Contact forces on a line: energy bounds for AAB, AAC and AABC with masses 6 : 1 : 2

Particles on a continuous line, at zero total momentum, have H = Σpᵢ²/2mᵢ − Σgᵢⱼ δ(xᵢ − xⱼ), with ħ = 1, masses m_A = 6, m_B = 1 and m_C = 2, and couplings g_AA = 2, g_AB = 3, g_AC = 1 and g_BC = 0. Like particles are bosons. Bound the bottom E of the spectrum of AAB, AAC and AABC, and test its stability.

Bounds given as decimals are rounded outwards (lower ones down, upper ones up), and decimal values of ε down. Percentages come from the printed numbers.

Pairs. If the kinetic energy is shared out as Σaᵢⱼpᵢⱼ², with pᵢⱼ conjugate to xᵢ − xⱼ, each attractive pair contributes at least −g²/4a. With μ the reduced mass, the naive a = 1/[2μ(N − 1)], for N particles, drops the pairs' overall motion, and Hall and Post's a = (mᵢ + mⱼ)/(2μΣm) does not. Their optimized version also mixes spectators' momenta into each pᵢⱼ (particles are numbered alphabetically). Percentages are gaps to the best upper bound, relative to its size.
For AAB, the attractive pairs AA and AB get a = (1/12, 7/24) and E ≥ −12 + 2 × (−54/7) = −192/7 (48%), or a = (2/13, 49/156) and E ≥ −13/2 + 2 × (−351/49) = −2041/98 (12%). With p₁₂ = (p₁ − p₂)/2 and p₁₃ = (p₁ − p₃)/2 + (3/10)p₂, the shares can be a = (0.1399, 0.3343), rounded down, and E ≥ −20.61 (11%).
For AAC, the attractive pairs AA and AC get a = (1/12, 1/6) and E ≥ −12 + 2 × (−3/2) = −15 (71%), or a = (1/7, 4/21) and E ≥ −7 + 2 × (−21/16) = −77/8 (10%). With p₁₂ = (p₁ − p₂)/2 and p₁₃ = (p₁ − p₃)/2 + (3/8)p₂, the shares can be a = (0.16148, 0.16592), rounded down, and E ≥ −9.207 (5.2%).
For AABC, the attractive pairs AA, AB and AC get a = (1/18, 7/36, 1/9) and E ≥ −18 + 2 × (−81/7) + 2 × (−9/4) = −639/14 (113%), or a = (2/15, 49/180, 8/45) and E ≥ −15/2 + 2 × (−405/49) + 2 × (−45/32) ≥ −26.85 (25%). With p₁₂ = (p₁ − p₂)/2, p₁₃ = (p₁ − p₃)/2 + (26/85)p₂ + (59/170)p₄ and p₁₄ = (p₁ − p₄)/2 + (71/175)p₂ + (149/350)p₃, the shares can be a = (0.1388, 0.3320, 0.1593), rounded down, and E ≥ −23.90 (12%).

Orderings. Cut space into the orderings of the particles, and split each contact's g into shares y and y′ for the two orderings that meet there. In one ordering, give the particles numbers u that step up by y from left to right. Completing the squares |∂ᵢΨ + 2mᵢuᵢΨ|², with Σmu shifted to 0, absorbs those shares and leaves the energy ε = −2[Σmu² − (Σmu)²/Σm], so E ≥ min ε. One choice is y = g/2. Another is Barta's, 2mᵢuᵢ = −∂ᵢ ln ψ for ψ = exp(−Σκᵢⱼ|xᵢ − xⱼ|) with κ = μg, and then ε is ψ's local energy. Mirror images are counted together.
For AAB, κ = 6 (AA) and 18/7 (AB).
ordering | ε for y = g/2 | 2mu from ψ | its ε
AAB | −174/13 | −60/7, 24/7, 36/7 | −996/49
ABA | −54 | −60/7, 0, 60/7 | −600/49
Halving is limited by ABA, where u = (0, 3/2, 3) and E ≥ −2[225/4 − (39/2)²/13] = −54 (191%). Barta's choice is limited by AAB, and gives E ≥ −996/49 (9.6%).
For AAC, κ = 6 (AA) and 3/2 (AC).
ordering | ε for y = g/2 | 2mu from ψ | its ε
AAC | −66/7 | −15/2, 9/2, 3 | −69/8
ACA | −6 | −15/2, 0, 15/2 | −75/8
Halving is limited by AAC, where u = (0, 1, 3/2) and E ≥ −2[21/2 − 9²/14] = −66/7 (7.7%). Barta's choice is limited by ACA, and gives E ≥ −75/8 (7.1%).
For AABC, κ = 6 (AA), 18/7 (AB), 3/2 (AC) and 0 (BC).
ordering | ε for y = g/2 | 2mu from ψ | its ε
AABC | −126/5 | −141/14, 27/14, 36/7, 3 | −24.24
AACB | −54/5 | −141/14, 27/14, 3, 36/7 | −24.24
ABAC | −1018/15 | −141/14, 0, 99/14, 3 | −14.87
ABCA | −126/5 | −141/14, 0, 0, 141/14 | −16.91
ACAB | −202/15 | −141/14, 0, 69/14, 36/7 | −23.71
BAAC | −18 | −36/7, −69/14, 99/14, 3 | −21.67
Halving is limited by ABAC, where u = (0, 3/2, 3, 7/2) and E ≥ −2[323/4 − (53/2)²/15] = −1018/15 (217%). Barta's choice is limited by AABC, and gives E ≥ −24.24 (13%).

Best shares. Maximizing min ε, with y + y′ ≥ g at each contact, is a convex problem, whose solution is rounded here. The last column compares its multipliers with the orderings' probabilities in the best one-term trial state, each rounded so that they add up to 1. For AAB:
ordering | y | ε | probability
AAB | 1, 2.12 | −18.68 | 0.814 / 0.784
ABA | 0.88, 0.88 | −18.59 | 0.186 / 0.216
So E ≥ −18.68, and with six decimals in y, E ≥ −18.66 (0.59%, 0.05 s).
For AAC:
ordering | y | ε | probability
AAC | 1, 0.396 | −8.753 | 0.825 / 0.829
ACA | 0.604, 0.604 | −8.756 | 0.175 / 0.171
So E ≥ −8.756, and with six decimals in y, E ≥ −8.7531 (0.018%, 0.01 s).
For AABC:
ordering | y | ε | probability
AABC | 1, 2.159, −1.614 | −21.51 | 0.228 / 0.210
AACB | 1, 0.545, 1.614 | −21.51 | 0.142 / 0.134
ABAC | 0.888, 0.841, 0.153 | −21.52 | 0.141 / 0.166
ABCA | 1.044, 0, 0.847 | −21.51 | 0.045 / 0.053
ACAB | 0.786, 0.455, 1.956 | −21.50 | 0.109 / 0.106
BAAC | 2.112, 1, 0.214 | −21.50 | 0.335 / 0.331
So E ≥ −21.52, and with six decimals in y, E ≥ −21.502 (0.43%, 0.03 s).

Upper bounds. The state exp(−Σ c × gap between neighbours) is continuous if each rate c depends only on the two groups that the gap separates, and an ordering then has weight Π1/c, as does its mirror image.
For AAB, ψ has c = 60/7 (A|AB) and 36/7 (B|AA), and the weighted mean of its ε gives E ≤ −240/13. Rates (8.9, 4.9) give −18.52, and a sum of six such terms gives −18.55 (0.2 s).
For AAC, ψ has c = 15/2 (A|AC) and 3 (C|AA), and the weighted mean of its ε gives E ≤ −35/4. Rates (7.5, 3.1) give −8.7506, and a sum of six such terms gives −8.7515 (0.08 s).
For AABC, ψ has c = 141/14 (A|ABC), 36/7 (B|AAC), 3 (C|AAB), 57/7 (AA|BC) and 141/14 (AB|AC), and the weighted mean of its unrounded ε gives E ≤ −21.32. Rates (10, 5, 3.2, 7.9, 10) give −21.349, and a sum of six such terms gives −21.411 (1.9 s).

Result. The same method bounds the fragments, whose energies are the break-up thresholds. For AAB, −18.66 ≤ E ≤ −18.55. The thresholds obey E(AA) ≥ −6 and E(AB) ≥ −27/7, so AAB is stable by at least 12. For AAC, −8.7531 ≤ E ≤ −8.7515. The thresholds obey E(AA) ≥ −6 and E(AC) ≥ −3/4, so AAC is stable by at least 2.7. For AABC, −21.502 ≤ E ≤ −21.411. The thresholds obey E(AAB) ≥ −18.660, E(AAC) ≥ −8.754, E(BC) + E(AA) ≥ −6.000 and E(ABC) ≥ −4.631, and the rest are no lower than the last, so AABC is stable by at least 2.7.